From DQG towards DQG+T1+T2, one inequality at a time: 1H-1,2,4-triazole (C₂H₃N₃) with C1–H1 at 1.8 Å, (6e, 6o)

The model geometry is planar Cs, with these bond lengths in Å: C1–N1 1.35; C1–N3 1.31; C2–N1 1.31; C2–N2 1.35; N2–N3 1.34; C1–H1 1.07; C2–H2 1.07; N2–H3 1.01. Angles: N3–C1–N1 114°, C2–N1–C1 104°, H1–C1–N1 123°, H2–C2–N1 126°, H3–N2–N3 121°. From there C1–H1 is set to 1.8 Å, the pieces moving rigidly. H is the Coulomb Hamiltonian of 6 electrons in the 6 natural orbitals of a ¹A′ CASSCF/6-31G solution, with 15 inner orbitals (14 a′, 1 a″) kept full. This finite model is defined by its integrals in double precision, and its lower bounds say nothing about the continuum.

Orbitals (Cs labels; main atomic weights):
1 (a″): π(C1–N1, C2–N1); N1 2p 56%, C1 2p 23%
2 (a″): π(C1–N3); N3 2p 49%, C1 2p 28%
3 (a′): σ(C1–H1); H1 1s 47%, C1 2p 36%
4 (a′): σ*(C1–H1); H1 1s 53%, C1 2p 28%
5 (a″): π*(N2–N3, C1–N3); N3 2p 40%, C1 2p 35%
6 (a″): π*(C1–N1, C2–N1); N1 2p 42%, C2 2p 37%

The determinant Φ with occupations |222000⟩ lies at −240.5246 hartree. E is H's lowest singlet eigenvalue, in millihartree (mEh) from there, and −E will be called the correlation energy. Starting from the DQG lower bound, how much does each short violated inequality of type T1 or T2 buy?

Energy bounds are rounded outwards (lower ones down, upper ones up). The gaps and percentages that follow come from the printed numbers.

⟨H⟩ is linear in the one- and two-electron density matrices (the moments), so its minimum under conditions that every state obeys is a lower bound, here certified in interval arithmetic. The minimizing moments are called the optimum. With annihilators a, occupations n = a†a and their total N, ⟨B†B⟩ ≥ 0 for any linear combination B of monomials aa (D), a†a† (Q) or a†a (G). For aaa (T1) or a†aa (T2), the three-electron terms cancel in ⟨B†B + BB†⟩ ≥ 0. The moments are spin-invariant, and obey the sum rules ⟨X(N − 6)⟩ = ⟨XS_z⟩ = 0 for X = 1 or a†a.

Full CI (95 ¹A′ functions) gives a state Ψ with the leading weights |222000⟩ 0.855, |220200⟩ 0.062, |202020⟩ 0.032, |022002⟩ 0.018, |112011⟩ 0.012, |112002⟩ 0.0039 and occupations 1.936, 1.902, 1.857, 0.143, 0.095, 0.067. Ψ proves E ≤ −111.180 and is numerically exact, so a lower bound's gap to that is its own slack. DQG gives E ≥ −120.36, a gap of 8.3% of the correlation energy, and DQG+T1+T2 gives E ≥ −111.471 (0.26%, in 0.4 s). Each step below finds a few monomials that expose a violation in the last optimum, imposes the condition on all their combinations (a small block of its matrix), and minimizes again. Progress is given as a share of the way from DQG to DQG+T1+T2. Moments are uncertified, and those of the DQG optimum include the occupations 1.926, 1.895, 1.851, 0.149, 0.105, 0.074.

Step 1. The optimum violates T2 on orbitals 1 [π(C1–N1, C2–N1)], 2 [π(C1–N3)], 5 [π*(N2–N3, C1–N3)] and 6 [π*(C1–N1, C2–N1)]. Take B₁ = a†₁↑a₆↑a₂↑ and B₂ = a†₆↓a₆↑a₅↓ (braces are anticommutators).
rounded mean of | Ψ | DQG
{B₁†, B₁} = (1−n₁↑)n₂↑n₆↑ + n₁↑(1−n₂↑)(1−n₆↑) = n₁↑ − n₁↑n₂↑ − n₁↑n₆↑ + n₂↑n₆↑ | 0.0592 | 0.0549
{B₂†, B₂} = n₅↓n₆↑(1−n₆↓) + (1−n₅↓)(1−n₆↑)n₆↓ | 0.0107 | 0.0033
{B₁†, B₂} = [n₆↑ + (1−n₆↑)]a†₂↑a†₆↓a₅↓a₁↑ = a†₂↑a†₆↓a₅↓a₁↑ | 0.0216 | 0.0197
In the last column the cross term's size exceeds the Cauchy–Schwarz limit √(0.0549×0.0033) = 0.0135. For B = B₁ − 2B₂, ⟨B†B + BB†⟩ = 0.0549 + 4×0.0033 − 4×0.0197 = −0.0107, against 0.0156 in Ψ. Then E ≥ −120.06, up by 0.30, and 3.4% of the way.

Step 2. The optimum violates T1 on orbitals 1 [π(C1–N1, C2–N1)], 2 [π(C1–N3)], 5 [π*(N2–N3, C1–N3)] and 6 [π*(C1–N1, C2–N1)]. Take B₁ = a₅↓a₂↑a₁↑ and B₂ = a₆↑a₂↑a₁↓.
rounded mean of | Ψ | after step 1
{B₁†, B₁} = n₁↑n₂↑n₅↓ + (1−n₁↑)(1−n₂↑)(1−n₅↓) = 1 − n₁↑ − n₂↑ − n₅↓ + n₁↑n₂↑ + n₁↑n₅↓ + n₂↑n₅↓ | 0.0052 | 0.0024
{B₂†, B₂} = n₁↓n₂↑n₆↑ + (1−n₁↓)(1−n₂↑)(1−n₆↑) | 0.0044 | 0.0009
{B₁†, B₂} = [n₂↑ + (1−n₂↑)]a†₁↑a†₅↓a₆↑a₁↓ = a†₁↑a†₅↓a₆↑a₁↓ | 0.0032 | 0.0052
In the last column the cross term's size exceeds the Cauchy–Schwarz limit √(0.0024×0.0009) = 0.0015. For B = B₁ − B₂, ⟨B†B + BB†⟩ = 0.0024 + 0.0009 − 2×0.0052 = −0.0071, against 0.0032 in Ψ. Then E ≥ −119.84, up by 0.22, and 5.8% of the way.

Step 3. The optimum violates T2 on orbitals 1 [π(C1–N1, C2–N1)], 3 [σ(C1–H1)], 4 [σ*(C1–H1)] and 5 [π*(N2–N3, C1–N3)]. Take B₁ = a†₁↓a₃↓a₃↑ and B₂ = a†₅↑a₄↑a₃↑.
rounded mean of | Ψ | after step 2
{B₁†, B₁} = (1−n₁↓)n₃↑n₃↓ + n₁↓(1−n₃↑)(1−n₃↓) = n₁↓ − n₁↓n₃↑ − n₁↓n₃↓ + n₃↑n₃↓ | 0.0935 | 0.0912
{B₂†, B₂} = n₃↑n₄↑(1−n₅↑) + (1−n₃↑)(1−n₄↑)n₅↑ | 0.0036 | −0.0010
{B₁†, B₂} = [n₃↑ + (1−n₃↑)]a†₃↓a†₅↑a₄↑a₁↓ = a†₃↓a†₅↑a₄↑a₁↓ | −0.0066 | −0.0148
The last column's −0.0010 for B₂ is already impossible, and the cross term makes it worse. For B = B₁ + 4B₂, ⟨B†B + BB†⟩ = 0.0912 − 16×0.0010 − 8×0.0148 = −0.0432, against 0.0983 in Ψ. Then E ≥ −119.71, up by 0.13, and 7.3% of the way.

Step 4. The optimum violates T1 on orbitals 1 [π(C1–N1, C2–N1)], 2 [π(C1–N3)], 3 [σ(C1–H1)], 4 [σ*(C1–H1)] and 6 [π*(C1–N1, C2–N1)]. Take B₁ = a₆↑a₂↑a₁↑ and B₂ = a₄↑a₃↑a₁↑.
rounded mean of | Ψ | after step 3
{B₁†, B₁} = n₁↑n₂↑n₆↑ + (1−n₁↑)(1−n₂↑)(1−n₆↑) = 1 − n₁↑ − n₂↑ − n₆↑ + n₁↑n₂↑ + n₁↑n₆↑ + n₂↑n₆↑ | 0.0004 | 0.0012
{B₂†, B₂} = n₁↑n₃↑n₄↑ + (1−n₁↑)(1−n₃↑)(1−n₄↑) | 0.0014 | −0.0003
{B₁†, B₂} = [n₁↑ + (1−n₁↑)]a†₂↑a†₆↑a₄↑a₃↑ = a†₂↑a†₆↑a₄↑a₃↑ | 0.0003 | 0.0036
The last column's −0.0003 for B₂ is already impossible, and the cross term makes it worse. For B = B₁ − B₂, ⟨B†B + BB†⟩ = 0.0012 − 0.0003 − 2×0.0036 = −0.0063, against 0.0012 in Ψ. Then E ≥ −119.61, up by 0.10, and 8.4% of the way.

Step 5. The optimum violates T1 on orbitals 1 [π(C1–N1, C2–N1)], 2 [π(C1–N3)], 3 [σ(C1–H1)], 4 [σ*(C1–H1)] and 5 [π*(N2–N3, C1–N3)]. Take B₁ = a₅↑a₂↑a₁↑ and B₂ = a₄↑a₃↑a₂↑.
rounded mean of | Ψ | after step 4
{B₁†, B₁} = n₁↑n₂↑n₅↑ + (1−n₁↑)(1−n₂↑)(1−n₅↑) = 1 − n₁↑ − n₂↑ − n₅↑ + n₁↑n₂↑ + n₁↑n₅↑ + n₂↑n₅↑ | 0.0016 | 0.0014
{B₂†, B₂} = n₂↑n₃↑n₄↑ + (1−n₂↑)(1−n₃↑)(1−n₄↑) | 0.0006 | −0.0001
{B₁†, B₂} = −[n₂↑ + (1−n₂↑)]a†₁↑a†₅↑a₄↑a₃↑ = −a†₁↑a†₅↑a₄↑a₃↑ | 0.0004 | 0.0045
The last column's −0.0001 for B₂ is already impossible, and the cross term makes it worse. For B = B₁ − B₂, ⟨B†B + BB†⟩ = 0.0014 − 0.0001 − 2×0.0045 = −0.0077, against 0.0014 in Ψ. Then E ≥ −119.46, up by 0.15, and 10% of the way.

Step 6. The optimum violates T1 on orbitals 1 [π(C1–N1, C2–N1)], 2 [π(C1–N3)] and 5 [π*(N2–N3, C1–N3)]. Take B₁ = a₅↑a₁↓a₁↑ and B₂ = a₅↑a₂↓a₂↑.
rounded mean of | Ψ | after step 5
{B₁†, B₁} = n₁↑n₁↓n₅↑ + (1−n₁↑)(1−n₁↓)(1−n₅↑) = 1 − n₁↑ − n₁↓ − n₅↑ + n₁↑n₁↓ + n₁↑n₅↑ + n₁↓n₅↑ | 0.0549 | 0.0546
{B₂†, B₂} = n₂↑n₂↓n₅↑ + (1−n₂↑)(1−n₂↓)(1−n₅↑) | 0.0031 | 0.0015
{B₁†, B₂} = [n₅↑ + (1−n₅↑)]a†₁↑a†₁↓a₂↓a₂↑ = a†₁↑a†₁↓a₂↓a₂↑ | 0.0097 | 0.0150
In the last column the cross term's size exceeds the Cauchy–Schwarz limit √(0.0546×0.0015) = 0.0090. For B = B₁ − 3B₂, ⟨B†B + BB†⟩ = 0.0546 + 9×0.0015 − 6×0.0150 = −0.0219, against 0.0246 in Ψ. Then E ≥ −119.38, up by 0.08, and 11% of the way.

Step 7. The optimum violates T2 on orbitals 2 [π(C1–N3)], 3 [σ(C1–H1)], 4 [σ*(C1–H1)], 5 [π*(N2–N3, C1–N3)] and 6 [π*(C1–N1, C2–N1)]. Take B₁ = a†₅↓a₄↑a₂↑, B₂ = a†₆↓a₄↑a₂↑ and B₃ = a†₄↓a₄↑a₃↑.
rounded mean of | Ψ | after step 6
{B₁†, B₁} = n₂↑n₄↑(1−n₅↓) + (1−n₂↑)(1−n₄↑)n₅↓ = n₅↓ + n₂↑n₄↑ − n₂↑n₅↓ − n₄↑n₅↓ | 0.1018 | 0.1022
{B₂†, B₂} = n₂↑n₄↑(1−n₆↓) + (1−n₂↑)(1−n₄↑)n₆↓ | 0.0687 | 0.0700
{B₃†, B₃} = n₃↑n₄↑(1−n₄↓) + (1−n₃↑)(1−n₄↑)n₄↓ | 0.0038 | 0.0021
{B₁†, B₂} = −[n₂↑n₄↑ − (1−n₂↑)(1−n₄↑)]a†₆↓a₅↓ = (1 − n₂↑ − n₄↑)a†₆↓a₅↓ | −0.0035 | −0.0064
{B₁†, B₃} = −[n₄↑ + (1−n₄↑)]a†₂↑a†₄↓a₅↓a₃↑ = −a†₂↑a†₄↓a₅↓a₃↑ | −0.0162 | −0.0171
{B₂†, B₃} = −[n₄↑ + (1−n₄↑)]a†₂↑a†₄↓a₆↓a₃↑ = −a†₂↑a†₄↓a₆↓a₃↑ | −0.0035 | −0.0124
For B = B₁ + B₂ + 4B₃, the last column gives ⟨B†B + BB†⟩ = 0.1022 + 0.0700 + 16×0.0021 − 2×0.0064 − 8×0.0171 − 8×0.0124 = −0.0430, against 0.0667 in Ψ. Then E ≥ −119.28, up by 0.10, and 12% of the way.

Step 8. The optimum violates T1 on orbitals 1 [π(C1–N1, C2–N1)], 3 [σ(C1–H1)], 4 [σ*(C1–H1)], 5 [π*(N2–N3, C1–N3)] and 6 [π*(C1–N1, C2–N1)]. Take B₁ = a₆↑a₅↑a₃↓ and B₂ = a₆↑a₄↑a₁↓.
rounded mean of | Ψ | after step 7
{B₁†, B₁} = n₃↓n₅↑n₆↑ + (1−n₃↓)(1−n₅↑)(1−n₆↑) = 1 − n₃↓ − n₅↑ − n₆↑ + n₃↓n₅↑ + n₃↓n₆↑ + n₅↑n₆↑ | 0.0668 | 0.0695
{B₂†, B₂} = n₁↓n₄↑n₆↑ + (1−n₁↓)(1−n₄↑)(1−n₆↑) | 0.0045 | 0.0004
{B₁†, B₂} = [n₆↑ + (1−n₆↑)]a†₃↓a†₅↑a₄↑a₁↓ = a†₃↓a†₅↑a₄↑a₁↓ | −0.0066 | −0.0149
In the last column the cross term's size exceeds the Cauchy–Schwarz limit √(0.0695×0.0004) = 0.0053. For B = B₁ + 3B₂, ⟨B†B + BB†⟩ = 0.0695 + 9×0.0004 − 6×0.0149 = −0.0163, against 0.0677 in Ψ. Then E ≥ −119.26, up by 0.02, and 12% of the way.

Some later steps, taken in the same way:
step | type | the block's lowest eigenvalue | E ≥ | of the way | gap over −E
10 | T1 | −0.0019 | −119.22 | 13% | 7.2%
15 | T1 | −0.0024 | −118.93 | 16% | 7.0%
20 | T1 | −0.0011 | −118.64 | 19% | 6.7%
30 | T1 | −0.0014 | −118.17 | 25% | 6.3%
40 | T1 | −0.0017 | −117.87 | 28% | 6.0%

At step 10, withdrawing the block of step 1, 2, 3, 4, 5, 6, 7 or 8 would cost 0.41, 0.29, 0.02, 0.21, 0.17, 0.08, 0.15 or 0.05 mEh. After step 40, the whole matrices still have an eigenvalue of −0.0085 in T1 and −0.014 in T2.